Exactly solvable pieces for the SU(3) Heisenberg model on the bilayer triangular lattice, J = (3/4, 1)

SU(3) spins, each with three colours, sit on the infinite bilayer triangular lattice. Its 2D cell has two sites (A1, A2), and A1(1,0) is A1 shifted by (1,0) cells. Each cell's seven bonds form two symmetry classes:
class 1, J₁ = 3/4: A1–A1(1,0), A1–A1(0,1), A1–A1(1,−1), A2–A2(1,0), A2–A2(0,1), A2–A2(1,−1) (in a layer, making separate nets)
class 2, J₂ = 1: A1–A2 (rungs, making dimers)
H = Σ J Pᵢⱼ counts each bond once, and Pᵢⱼ swaps two sites' colours. Bound the ground-state energy per site, e.

Decimal bounds are rounded outwards (lower ones down, upper ones up). Gaps and percentages come from the printed numbers.

Let pₖ be the mean of ⟨P⟩ over class k. The classes have 3 and 1/2 bonds per site, so e = (9/4)p₁ + (1/2)p₂. An operator inequality on a small piece, averaged over its symmetry copies, constrains p₁ and p₂ in any state. Minimizing e under such constraints gives a lower bound. A piece's sites are numbered as listed. The sum C of all swaps within a set equals Σ (column − row) over the boxes of its Young diagram, which has at most three rows, and subsets' diagrams combine by the Littlewood–Richardson rule. Diagrams are given by row lengths, in the order of the C terms.

Single bonds allow −1 ≤ p₁, p₂ ≤ 1, so e ≥ −11/4, with the optimum p = (−1, −1).

Stars.
(a) On the seven-arm star {A1, A2, A1(1,0), A1(−1,0), A1(0,1), A1(0,−1), A1(1,−1), A1(−1,1)}, P₁₂+P₁₃+P₁₄+P₁₅+P₁₆+P₁₇+P₁₈ = C(1…8) − C(2…8) has minimum −2, at [4,3,1] [4,3] (C = 4, 6), [5,2,1] [5,2] (C = 7, 9) and [6,1,1] [6,1] (C = 12, 14), and next −1. Its bonds 1–3, 1–4, 1–5, 1–6, 1–7, 1–8 (class 1) and 1–2 (class 2) give 6p₁ + p₂ ≥ −2, which the last optimum's −7 violates.
By p₂ ≥ −1 and (a), e = (1/8)p₂ + (3/8)(6p₁ + p₂) ≥ −1/8 − 3/4 = −7/8, now at p = (−1/6, −1).

Simplices gain nothing, as p = (−1/6, −1) still satisfies the one inequality kept for these pieces: 3p₁ ≥ −3, from equal weights on the triangle {A1, A1(1,0), A1(0,1)}.

Complete multipartite pieces.
(b) On the square {A1, A2(1,0), A2, A1(1,0)} (opposite corners first), P₁₃+P₁₄+P₂₃+P₂₄ = C(1…4) − C(3,4) − C(1,2) has minimum −2, at [2,1,1] [2] [1,1] (C = −2, 1, −1) and [2,2] [2] [2] (C = 0, 1, 1), up to swapping like groups of sites, and next 0, for example at [2,1,1] [1,1] [1,1] (C = −2, −1, −1). Its bonds 1–4, 2–3 (class 1) and 1–3, 2–4 (class 2) give 2p₁ + 2p₂ ≥ −2, which the last optimum's −7/3 violates.
By (a) and (b), e = (7/20)(6p₁ + p₂) + (3/40)(2p₁ + 2p₂) ≥ −7/10 − 3/20 = −17/20, now at p = (−1/5, −4/5).

Pieces with weighted inner bonds.
(c) On the 5-site piece {A1, A2, A1(1,0), A1(0,1), A1(1,−1)}, 2(P₃₄+P₃₅) + P₁₂+P₁₃+P₁₄+P₁₅ = C(1…5) − C(2…5) + 2C(3…5) − 2C(4,5) has minimum −4, at [2,2,1] [2,1,1] [1³] [1,1] (C = −2, −2, −3, −1), [2,2,1] [2,2] [2,1] [2] (C = −2, 0, 0, 1) and [3,1,1] [3,1] [2,1] [2] (C = 0, 2, 0, 1), and next −2. Its bonds 1–3, 1–4, 1–5, 3–4, 3–5 (class 1) and 1–2 (class 2), counted with their weights, give 7p₁ + p₂ ≥ −4, which the last optimum's −11/5 satisfies.
They gain nothing, as p = (−1/5, −4/5) still satisfies all 8 inequalities kept for these pieces. The others aren't listed here.

Trial states give upper bounds.
A group of n sites, antisymmetrized in n colours, has P = −1 inside. Between groups of n and m sites with s colours in common, ⟨P⟩ = s/(nm).
Colour {A1, A2} with 1,2, {A1(0,1), A2(0,1)} with 2,3 and {A1(0,2), A2(0,2)} with 1,3, and repeat by (1,1) and (1,−2). Then p₁ = 1/4 and p₂ = −1, so e ≤ 1/16 = 0.0625.
Colour {A1, A2, A2(1,−1)} with 1,2,3 and {A1(0,1), A1(−1,1), A2(−1,1)} with 1,2,3, and repeat by (1,1) and (1,−2). Then p₁ = (2 × (−1) + 16 × 1/3)/18 = 5/27 and p₂ = (2 × (−1) + 1/3)/3 = −5/9, so e ≤ 5/36 < 0.1389.
Random colours have e = 11/12, and the first state gains 41/48 on that.

Each row keeps the pieces above it, except in the last column. Gaps run from the exact fractions above to the 1/16 of the first state, relative to that gain.
pieces added | inequalities kept for these pieces (the strongest for each left side) | e ≥ | gap | e ≥ from these and single bonds
single bonds | 4 | −2.7500 | 329% | −2.7500
stars | 5 | −0.8750 | 110% | −0.8750
simplices | 1 | −0.8750 | 110% | −2.7500
complete multipartite pieces | 2 | −0.8500 | 107% | −1.3750
pieces with weighted inner bonds | 8 | −0.8500 | 107% | −1.4643
The last column also rests on:
  4p₁ ≥ −2, from equal weights on the square {A1, A1(1,0), A1(0,1), A1(1,−1)} (opposite corners first)
  for complete multipartite pieces, e = (7/16)(4p₁) + (1/4)(2p₁ + 2p₂) ≥ −7/8 − 1/2 = −11/8
  for pieces with weighted inner bonds, e = (5/28)p₂ + (9/28)(7p₁ + p₂) ≥ −5/28 − 9/7 = −41/28
Of the inequalities kept in all rows together, eleven aren't printed above, as no bound in the table needs them.

So −0.8500 ≤ e ≤ 0.0625. The first state leaves slack 5/2 in (a) and 1/2 in (b). Multiplied by 7/20 and 3/40, that is 96% and 4% of the gap of 73/80. With e ≤ 1/16, single bonds and the lettered inequalities force −0.500 ≤ p₁ ≤ 0.250.

Varying J₁ alone also uses:
  6p₁ ≥ −2, from equal weights on the six-arm star {A1, A1(1,0), A1(−1,0), A1(0,1), A1(0,−1), A1(1,−1), A1(−1,1)}
The bound is then a broken line:
J₁ | optimal p | e ≥
0 to 1/6 | (0, −1) | −1/2
1/6 to 1 | (−1/5, −4/5) | −2/5 − (3/5)J₁
1 to 2 | (−1/3, 0) | −J₁